Bottom of the lowest band, from local energies, in a tetragonal lattice with space group P4/mmm

A particle in the infinite continuum has H = −∇² + V, where

V = −C₁ + 0.8 C₂
C₁ = cos z
C₂ = cos x cos z + cos y cos z

The coordinates are the phases bᵢ·r of the cell's reciprocal basis, so ∇² = ∂x² + ∂y² + 0.75∂z², with energies in units of ħ²b₁²/2m. Reciprocal vectors G = (h, j, l) have integer entries, and |G|² = h² + j² + 0.75l². Bound the least energy E₀, which is measured from V's mean.

Bounds are rounded outwards (lower ones down, upper ones up). Percentages come from the printed numbers.

Term by term, V ≥ v = −(1×1 + 0.8×2) = −2.6. To improve on E₀ ≥ −2.6, write H = (∇ + ∇S)†·(∇ + ∇S) + ε, with S real and periodic. Here ε = V + ∇²S − |∇S|² is the local energy of exp(−S). The first term is nonnegative and annihilates exp(−S), so min ε ≤ E₀ ≤ max ε (Barta).

Build S from C₁ and C₂. Each symmetrized wave C below has −∇²C = tC, so its coefficient in ∇Cᵢ·∇Cⱼ is that in CᵢCⱼ times (tᵢ + tⱼ − t)/2.

wave | t | size at most
C₁ | 0.75 | 1
C₂ | 1.75 | 2
C₃ = cos x + cos y | 1 | 2
C₄ = cos x cos y | 2 | 1
C₅ = cos 2z | 3 | 1
C₆ = cos 2x + cos 2y | 4 | 2
C₇ = cos x cos 2z + cos y cos 2z | 4 | 2
C₈ = cos x cos y cos 2z | 5 | 1
C₉ = cos 2x cos 2z + cos 2y cos 2z | 7 | 2

C₁² = 1/2 + (1/2) C₅, so |∇C₁|² = 3/8 − (3/8) C₅
C₁C₂ = (1/2) C₃ + (1/2) C₇, so ∇C₁·∇C₂ = (3/8) C₃ − (3/8) C₇
C₂² = 1/2 + C₄ + (1/2) C₅ + (1/4) C₆ + C₈ + (1/4) C₉, so |∇C₂|² = 7/8 + (3/4) C₄ + (1/8) C₅ − (1/16) C₆ − (3/4) C₈ − (7/16) C₉

For S = s₁C₁ + s₂C₂, ε has mean −0.375 s₁² − 0.875 s₂², and its terms include C₁ times −1 − 0.75 s₁ and C₂ times 0.8 − 1.75 s₂.

The coefficients −4/3 and 16/35 would make ∇²S cancel V. Tuned for a term-by-term estimate, S = 0.45 C₂ gives
ε = −0.1771875 − C₁ + 0.0125 C₂ − 0.151875 C₄ − 0.0253125 C₅ + 0.01265625 C₆ + 0.151875 C₈ + 0.08859375 C₉.
The waves add up to at most 1.5566 in size, so E₀ ≥ −1.734.

Tuned for the true minimum, S = −0.27 C₁ + 0.4 C₂ gives
ε = −0.1673375 − 0.7975 C₁ + 0.1 C₂ + 0.081 C₃ − 0.12 C₄ + 0.0073375 C₅ + 0.01 C₆ − 0.081 C₇ + 0.12 C₈ + 0.07 C₉.
At (π/2, π/2, 0), ε ≈ −1.118, and subdivision proves −1.149 ≤ ε ≤ 1.00 everywhere.

Since min ε is concave in S, it can be maximized numerically, and then proved by subdivision. The listed waves join S in order of their terms' sizes in the last ε above. The shortfall is measured from the upper end of −0.75817 ≤ E₀ ≤ −0.75816, which Ritz's method and a Schur complement give in 844 fully symmetric functions (the ground state is positive, so it has that symmetry).

waves in S | rounded coefficients of C₁, C₂ | E₀ ≥ | relative shortfall | time
C₁ and C₂ | −0.27, 0.40 | −1.149 | 52% | 31 ms
+ C₃, C₇ | −0.88, 0.30 | −0.909 | 20% | 0.1 s
+ C₄, C₈, C₉ | −0.85, 0.33 | −0.903 | 19% | 0.7 s
+ C₅, C₆ | −0.87, 0.29 | −0.827 | 9.1% | 1.1 s
+ 9 more from the previous row's ε | −1.1, 0.28 | −0.778 | 2.6% | 0.8 s
+ 18 more from the previous row's ε | −1.1, 0.32 | −0.7627 | 0.60% | 1.3 s

Add one wave to C₁ and C₂ and optimize again, for six of the seven others. C₃ with a rounded coefficient of 0.26 gives E₀ ≥ −0.960 (removing 48% of the shortfall), C₄ with −0.16 gives −1.042 (27%), C₆ with −0.026 gives −1.133 (4.1%), C₇ with −0.036 gives −1.069 (20%), C₈ with 0.060 gives −1.042 (27%) and C₉ with 0.019 gives −1.019 (33%).

Second-order perturbation theory gives −1²×(1/2)/0.75 − 0.8²×(1/2)/1.75 ≈ −0.8495, which is provably too low, by about 12% of |E₀|.